Effective mass along ∇x from the ground state's density, in a rectangular lattice with plane group p2mg

In the infinite continuum, H = −∇² + (∇²√ρ)/√ρ has ground state √ρ, where

ρ = 1 + 0.5 C₁ − 0.4 C₂ + 0.4 C₃
C₁ = cos y
C₂ = sin x sin y
C₃ = cos 2y

The coordinates are the phases of the reciprocal basis vectors, in which ∇² = ∂x² + 0.75∂y². For small k along ∇x the lowest band is φ|k|². Bound φ = m/m*, which is also a mean-field condensate's superfluid fraction at this density.

Bounds are rounded outwards (lower ones down, upper ones up). Percentages come from the printed numbers.

For periodic u, the state √ρ exp(iκ(x + u)) has energy κ²J, where J = ⟨ρ|∇(x + u)|²⟩ is a mean over the cell. The best u is exact to order κ², so φ = min J. Subdividing the cell proves 0.13 ≤ ρ ≤ 1.94, so φ ≥ 0.13. By Cauchy–Schwarz, any conserved current also gives a lower bound. A uniform one gives φ ≥ 1/⟨1/ρ⟩ ≥ 0.71, and straight streamlines (Leggett) the mean of each line's harmonic mean, φ ≥ 0.93. At fixed x, ρ averages to 1, so no u(x) improves on φ ≤ 1.

Any u has a residual r = ∇·ρ∇(x + u), and correcting it would lower J by exactly ⟨r (−∇·ρ∇)⁻¹ r⟩. Replacing ρ there by its extremes puts the minimum between J − R/0.13 and J − R/1.94, where R = ⟨r (−∇²)⁻¹ r⟩. These five waves are needed, with −∇²f = tf:

wave | t | mean square
f₁ = cos x sin y | 1.75 | 1/4
f₂ = sin 2x | 4 | 1/2
f₃ = cos x sin 2y | 4 | 1/4
f₄ = sin 2x cos 2y | 7 | 1/4
f₅ = cos x sin 3y | 7.75 | 1/4

∇x·∇C₁ = 0, ∇x·∇C₂ = f₁ and ∇x·∇C₃ = 0. So u = 0 has r = −0.4 f₁ and R = 0.4²×(1/4)/1.75 ≈ 0.02286, giving 0.824 ≤ φ ≤ 0.989, which gains nothing from below. Next vary u in f₁.

−∇·(C₁∇f₁) = (5/4) f₃
−∇·(C₂∇f₁) = (1/2) f₂ − (7/8) f₄
−∇·(C₃∇f₁) = −(1/8) f₁ + (13/8) f₅

With coefficient c₁, J = 1 + 0.2 c₁ + 0.425 c₁². Near its minimum, u = −0.24 f₁ has J ≈ 0.9765 and
r = 0.008 f₁ − 0.048 f₂ + 0.15 f₃ + 0.084 f₄ + 0.156 f₅.
Then R ≈ 0.00274 (its largest parts being 51% from f₃, 29% from f₅ and 11% from f₂), so 0.955 ≤ φ ≤ 0.976. The best u has the symmetry of ∇x·∇ρ, and all such waves up to a cutoff give:

symmetrized waves in u | J ≤ | φ ≥ | φ ≤ | width/(1 − φ) | time
1 with t ≤ 1.75 | 0.977 | 0.956 | 0.976 | 75% | 5 ms
3 with t ≤ 4 | 0.9748 | 0.9672 | 0.9743 | 26% | 1 ms
7 with t ≤ 9.75 | 0.9737 | 0.9708 | 0.9735 | 10% | 5 ms
16 with t ≤ 19.75 | 0.97326 | 0.97278 | 0.97323 | 1.7% | 22 ms
36 with t ≤ 43 | 0.973163 | 0.973134 | 0.973162 | 0.10% | 1 ms
80 with t ≤ 94.75 | 0.9731568 | 0.9731556 | 0.9731567 | 0.0041% | 1 ms
176 with t ≤ 202.75 | 0.97315645 | 0.97315643 | 0.97315645 | 7.5×10⁻⁵% | 3 ms

So 1.02758400 ≤ m*/m ≤ 1.02758403. Second order in ρ − 1 gives 1 − 0.02286, which is provably too high, by about 15% of 1 − φ. Along ∇y, φ lies in [0.7957, 0.7958], so that direction is heavier.

Changing the modulation gives:

ρ | second order | certified φ
1 + 0.25 C₁ − 0.2 C₂ + 0.2 C₃ | 0.9943 | [0.9940, 0.9941]
1 − 0.25 C₁ + 0.2 C₂ − 0.2 C₃ | 0.9943 | [0.9941, 0.9942]
1 − 0.4 C₂ + 0.4 C₃ | 0.9771 | [0.9746, 0.9747]
1 + 0.5 C₁ + 0.4 C₃ | 1 | 1
1 + 0.5 C₁ − 0.4 C₂ | 0.9771 | [0.9750, 0.9751]